Frustrating spins 1 on an 8-site fragment of the body-centred cubic lattice

All 8 sites have spin s = 1. H = Σ J Sᵢ·Sⱼ over 12 bonds:
J = 3 on 2–5, 3–5, 6–8, 7–8
J = −1 on 1–2, 2–7, 4–7
J = x on 1–3, 1–4, 2–6, 3–7, 4–6
As x rises from 0, bound the first point x* at which the ground state's total spin changes.

Bounds are rounded outwards (lower ones down, upper ones up), and the intercepts and slopes of the states' lines are rounded up. Percentages come from the printed bounds.

Write H = A + xB. For x ≤ 0, Lieb–Mattis applies to the sublattices {1,2,3,4,6,7} and {5,8}, of spins 6×1 = 6 and 2×1 = 2, so S = 4. Let E be the lowest energy with S = 4, and F that of the other 8 sectors. Certified diagonalization (<0.1 s) gives, at x = 0:
S | multiplets | energy ≥ | slope ⟨B⟩ ≤
0 | 91 | −18.808 | −1.408
1 | 232 | −19.061 | −0.800
2 | 280 | −19.456 | 0.186
3 | 238 | −19.891 | 1.725
4 | 154 | −20.331 | 3.967
5 | 76 | −14.571 | 4.395
6 | 28 | −8.531 | 4.218
7 | 7 | 0.134 | 4.848
The one sector left out has energy ≥ 8.999.

Split B into solvable pieces, with S(…) summing spins:
  S₃·S(1,7) ≥ −1×(2 + 1) = −3; likewise S₆·S(2,4)
  S₁·S₄ ≥ −1×(1 + 1) = −2
So B ≥ −2×3 − 2 = −8. By Weyl, F ≥ −19.891 − 8x while E's state at x = 0 gives E ≤ −20.33 + 3.967x, so x* ≥ 0.439/11.967 ≥ 0.0366.

E and F are concave, so they lie above their chords and below their states' lines ⟨A⟩ + x⟨B⟩. The spin holds while one of E's lines is under F's chords, and has changed once one of F's lines is under E's chords. A coarse scan first finds the spin changed at x = 0.5, so start there.
x = 0.5: E ≥ −18.462 with line −20.186 + 3.451x, and F ≥ −19.805 (S = 0) with line −18.407 − 2.793x.
  −20.33 + 3.967x minus F's chord is −0.439 at 0 and 1.4585 at 0.5, so x* ≥ 0.5×0.439/1.8975 ≥ 0.11.
  S = 3's line from x = 0, −19.89 + 1.725x, minus E's chord is 0.441 at 0 and −0.5655 at 0.5, so x* ≤ 0.5×0.441/1.0065 ≤ 0.22.
x = 0.15: E ≥ −19.744 with line −20.32 + 3.846x, and F ≥ −19.642 (S = 3) with line −19.878 + 1.58x.
  [0, 0.15] is safe: at worst, at 0.15, −19.743 < −19.642.
  −20.32 + 3.846x minus F's chord is −0.1011 at 0.15 and 1.408 at 0.5, so x* ≥ 0.15 + 0.35×0.1011/1.5091 ≥ 0.173.
  −19.878 + 1.58x minus E's chord is 0.103 at 0.15 and −0.626 at 0.5, so x* ≤ 0.15 + 0.35×0.103/0.729 ≤ 0.200.
x = 0.21: E ≥ −19.5148 with line −20.3107 + 3.7902x, and F ≥ −19.5493 (S = 3) with line −19.8662 + 1.5095x.
  −20.3107 + 3.7902x minus F's chord is −0.10017 at 0.15 and 0.034542 at 0.21, so x* ≥ 0.15 + 0.06×0.10017/0.134712 ≥ 0.1946.
  −19.8662 + 1.5095x minus E's chord is 0.104225 at 0.15 and −0.034405 at 0.21, so x* ≤ 0.15 + 0.06×0.104225/0.13863 ≤ 0.1952.

So 0.1946 ≤ x* ≤ 0.1952. The width is 0.31% of the lower end, and Weyl's bound reached 19% of that end. To first order in x, S = 3 would cross at (−19.891 + 20.331)/(3.967 − 1.725) ≈ 0.196. Classical spins start to cant near 0.225. Further diagonalization finds a ground state with S = 3 at x = 0.196; S = 0 at x = 0.5, 1, 1.5, 2, 3, 5 and 10.